Quantum bond vibrations in a C₁₈H₁₂ skeleton with one five-membered ring, one six-membered ring, one seven-membered ring and one eight-membered ring

In a Su–Schrieffer–Heeger model without Coulomb terms, 18 π electrons in all, each of spin ½, move on 18 carbon atoms, bonded along 1–2–3–4–5–6–7–8–1, 3–18–17–16–15–14–4, 5–11–12–13–14, 6–9–10–11. The one-electron matrix h has −t on each of the 21 bonds, and each t is the coordinate of its own untruncated oscillator, with the potential (t − 1)²/κ and the quantum ω. In units of an unstrained bond's hopping, κ = 0.6 and ω = 0.1. Enclose the ground energy E, counted from the free oscillators' zero-point energy.

Bounds are rounded outwards (lower ones down, upper ones up), and both terms of a bond's energy are rounded so as to lower it. The tables' gaps come from the printed numbers.

At t = 1, det(x + h) = (x + 2)(x¹⁷ − 2x¹⁶ − 17x¹⁵ + 34x¹⁴ + 112x¹³ − 226x¹² − 366x¹¹ + 756x¹⁰ + 624x⁹ − 1354x⁸ − 529x⁷ + 1270x⁶ + 188x⁵ − 566x⁴ − 16x³ + 96x² − x − 2). The occupied Hückel levels are −2.519, −2.052, −1.852, −1.475, −1.443, −1.258, −0.798, −0.659, −0.165, which give −24.442. A Lewis structure that doubles 1–2, 3–4, 5–6, 7–8, 9–10, 11–12, 13–14, 15–16, 17–18, at t = 1.6, gives E ≤ −9·2.6 = −23.4.

At any geometry the electrons' energy is at least −tr|X|, with X = h − μ, and tr|X| ≤ tr(A + XA⁻¹X)/2 for every matrix A > 0. That is quadratic in the t's, so H lies above a set of softened harmonic oscillators. For μ = 0 and a diagonal A, each atom adds −A/2. A bond gains −ct², with c the mean of 1/A on its two atoms, and its ground energy is −c/(1 − κc) + (ω/2)(√(1 − κc) − 1).
A = 2.1, as in McClelland's bound, gives E ≥ −18·1.05 − 21(0.6667 + 0.0078) = −33.0645. Better, take A = 2 on the twelve atoms with two bonds and 2.4 on the six atoms with three bonds:
eight bonds of type 2–2: c = 1/2, 1 − κc = 7/10, energy −0.7143 − 0.0082
eight bonds of type 2–3: c = 11/24, 1 − κc = 29/40, energy −0.6322 − 0.0075
five bonds of type 3–3: c = 5/12, 1 − κc = 3/4, energy −0.5556 − 0.0067
So E ≥ −(12·2 + 6·2.4)/2 − 8·0.7225 − 8·0.6397 − 5·0.5623 = −32.9091.

From above, relaxing the bonds to t = 1 + κp, with p the bond order, moves the levels to −3.34, −2.76, −2.52, −2.03, −1.96, −1.69, −1.14, −0.90, −0.29, at an elastic cost of 4.429. From the unrounded levels, that determinant gives E ≤ −28.833, and mixing in states with one phonon and one electron–hole pair gives E ≤ −28.901 (40 ms). The unrounded levels' HOMO–LUMO gap goes from 0.311 to 0.538. The tables give upper minus lower bound relative to the upper bound's gain over Hückel, here 4.459. The choice A = |X|, with μ at the Fermi level, makes the inequality exact at one geometry. At the relaxed one its diagonal is 1.76, 1.72, 2.02, 2.01, 2.01, 2.01, 1.73, 1.76, 1.77, 1.72, 2.08, 1.79, 1.79, 2.09, 1.71, 1.80, 1.76, 1.75. The first two rows are worked above, and each later bound is a separate certificate with a full matrix A.
A | E ≥ | gap
a number | −33.0645 | 93%
by number of bonds | −32.9091 | 90%
|X| with every t ≈ 1.35 | no bound: the oscillators are unstable | undefined
|X| at the relaxed geometry | −29.214 | 7.0%
optimized (20 ms) | −29.179 | 6.2%

At the relaxed geometry the comparison potential touches the true one and is convex, so for classical nuclei that geometry is the global minimum (to 10⁻⁶ in energy). The optimized A leaves frequencies of 0.40 to 0.87 times ω. Against the determinant it loses 0.346, 7.3% of that in the potential's minimum and 92.7% in zero-point energy, while the phonon admixture gains 0.068. Uncertified:
bonds | Hückel p | relaxed t | mean t in the lower bound
1–2, 7–8 | 0.72 | 1.48 | 1.44
1–8 | 0.55 | 1.26 | 1.30
2–3, 6–7 | 0.50 | 1.25 | 1.29
3–4 | 0.48 | 1.30 | 1.28
3–18 | 0.58 | 1.37 | 1.35
4–5 | 0.51 | 1.29 | 1.31
4–14, 5–11 | 0.54 | 1.32 | 1.32
5–6 | 0.49 | 1.31 | 1.28
6–9 | 0.57 | 1.36 | 1.34
9–10 | 0.70 | 1.41 | 1.42
10–11 | 0.54 | 1.34 | 1.32
11–12, 13–14 | 0.51 | 1.29 | 1.30
12–13 | 0.76 | 1.48 | 1.45
14–15 | 0.54 | 1.34 | 1.31
15–16 | 0.69 | 1.41 | 1.42
16–17 | 0.61 | 1.37 | 1.35
17–18 | 0.67 | 1.39 | 1.40

one change | range of relaxed t | E ≥, relaxed A | E ≥, optimized A | E ≤ | gap
ω = 0.03 | as above | −28.948 | −28.944 | −28.854 | 2.0%
ω = 0.3 | as above | −29.974 | −29.765 | −29.014 | 16%
ω = 0.5 | as above | −30.734 | −30.287 | −29.107 | 25%
ω = 1 | as above | −32.635 | −31.456 | −29.288 | 45%
κ = 0.1 | 1.05 to 1.08 | −25.242 | −25.241 | −25.185 | 7.5%
κ = 0.2 | 1.10 to 1.15 | −26.040 | −26.033 | −25.928 | 7.1%
κ = 0.3 | 1.14 to 1.23 | −26.835 | −26.822 | −26.671 | 6.8%
κ = 1.2 | 1.40 to 2.06 | unstable | −33.908 | −33.406 | 5.6%
κ = 1.5 | 1.39 to 2.35 | unstable | −36.314 | −35.749 | 5.0%